A donor beside a square quantum well in a magnetic field

An electron between hard walls at z = 0 and 1.5 has H = ½(p + A)² − 1/r, with r measured from z = −0.375 on the axis, and A = (−y, x), in effective atomic units. In the continuum, enclose E, the lowest level with L_z = 0, measured from (2/9)π² + 1.

Bounds are rounded outwards (lower ones down, upper ones up), with the costs Δ rounded down, and θ and the lowest K up. Percentages come from the printed bounds, and the one after “at most” is rounded up.

With ρ the distance in the plane, 1/r ≤ 1/ρ, and dropping the diamagnetic term gives the two-dimensional level n = 1/2, E ≥ −2 − 1, the last term being B(L_z − 1)/2.

Subband n is sin(nπz/1.5). The next six subbands, 2, 3, 4, 5, 6 and 7, cost 3, 8, 15, 24, 35 and 48 times (2/9)π² more than the lowest, or at least Δ = 6.57, 17.5, 32.8, 52.6, 76.7 and 105. Hydrogen's ground state and the diamagnetic inequality give ⟨1/r⟩ ≤ √(2⟨K⟩) for the whole kinetic energy K. The ratio of that bound to K's excess over the threshold falls as K grows. So in the higher subbands it is greatest at their lowest K, about 9.78, where it's √19.56/6.57 ≤ θ = 0.68. So 0.32Δ is left after the attraction. Let V(ρ) be the elements of 1/r from the lowest subband, with V₁ the diagonal one. Keeping that subband alone, the planar well of depth V₁ bounds E from above. Completing a square with each higher subband's remaining cost gives the deeper well W = V₁ + ΣV²/(0.32Δ), which bounds it from below. The table shows three of the V. Its W sums five, unrounded, and charges the rest of the variance to the sixth Δ.
ρ | 1/ρ | V₁ | V to 2 | V to 3 | V to 4 | variance of 1/r | W | 0.4/ρ − 0.025 + 0.5ρ²
0.06 | 16.7 | 0.948 | 0.25 | 0.076 | 0.044 | 0.070 | 0.978 | 6.64
0.09 | 11.1 | 0.945 | 0.25 | 0.075 | 0.044 | 0.068 | 0.975 | 4.42
0.1 | 10.0 | 0.944 | 0.24 | 0.074 | 0.043 | 0.068 | 0.974 | 3.98
0.2 | 5.00 | 0.929 | 0.23 | 0.067 | 0.038 | 0.061 | 0.956 | 2.00
0.3 | 3.33 | 0.905 | 0.22 | 0.057 | 0.032 | 0.051 | 0.928 | 1.35
0.4 | 2.50 | 0.876 | 0.19 | 0.047 | 0.026 | 0.041 | 0.895 | 1.06
0.6 | 1.67 | 0.808 | 0.15 | 0.028 | 0.016 | 0.024 | 0.819 | 0.822
0.9 | 1.11 | 0.704 | 0.10 | 0.011 | 0.0077 | 0.010 | 0.709 | 0.824
1 | 1.00 | 0.671 | 0.088 | 0.0073 | 0.0062 | 0.0079 | 0.675 | 0.875
2 | 0.500 | 0.435 | 0.024 | −0.0011 | 0.0015 | 6.0e-4 | 0.435 | 2.18
The last column is proved to exceed W, so E ≥ −1 + 0.025 − 0.4²/(2·0.5²) ≥ −1.295. The mean squared separation along z is 2.25·(31/48 − 0.5/π²) ≈ 1.34, so far out V₁ ≈ 1/ρ − 0.670/ρ³.

Fine staircases put V₁'s level between −0.7315 and −0.7267, so E ≤ −0.7267. All the V² add up to the variance of 1/r in the lowest subband, so W's sum can stop after a few terms, with the remainder charged to the next Δ:
terms | next Δ | lower | gap/binding | seconds
0 | 6.57 | −0.7415 | 2.0% | 0.6
1 | 17.5 | −0.7411 | 2.0% | 0.5
2 | 32.8 | −0.7410 | 2.0% | 0.6
3 | 52.6 | −0.7410 | 2.0% | 0.6
5 | 105 | −0.7410 | 2.0% | 0.6
So one subband misses at most 2.0% of the binding energy, which is taken at the upper bound. The staircases' own error is 34% of the last gap.

The one-subband state has ⟨ρ⟩ ≈ 0.832 and ⟨V₁⟩ ≈ 0.735, and ⟨V²⟩/Δ is 0.020/6.57 ≈ 0.0030 for 2, 9.6e-4/17.5 ≈ 5.5e-5 for 3, 3.2e-4/32.8 ≈ 9.8e-6 for 4, 5.6e-5/52.6 ≈ 1.1e-6 for 5 and 3.0e-5/76.7 ≈ 3.9e-7 for 6 (uncertified).

Scaling the whole geometry, with each E measured from its own subband:
width | θ | lower | upper | gap/binding
0.45 | 0.2 | −1.38814 | −1.38490 | 0.23%
0.9 | 0.4 | −1.00096 | −0.99483 | 0.62%
1.2 | 0.54 | −0.84943 | −0.84024 | 1.1%
1.5 | 0.68 | −0.7410 | −0.7267 | 2.0%
1.8 | over 0.75 | not tried | – | –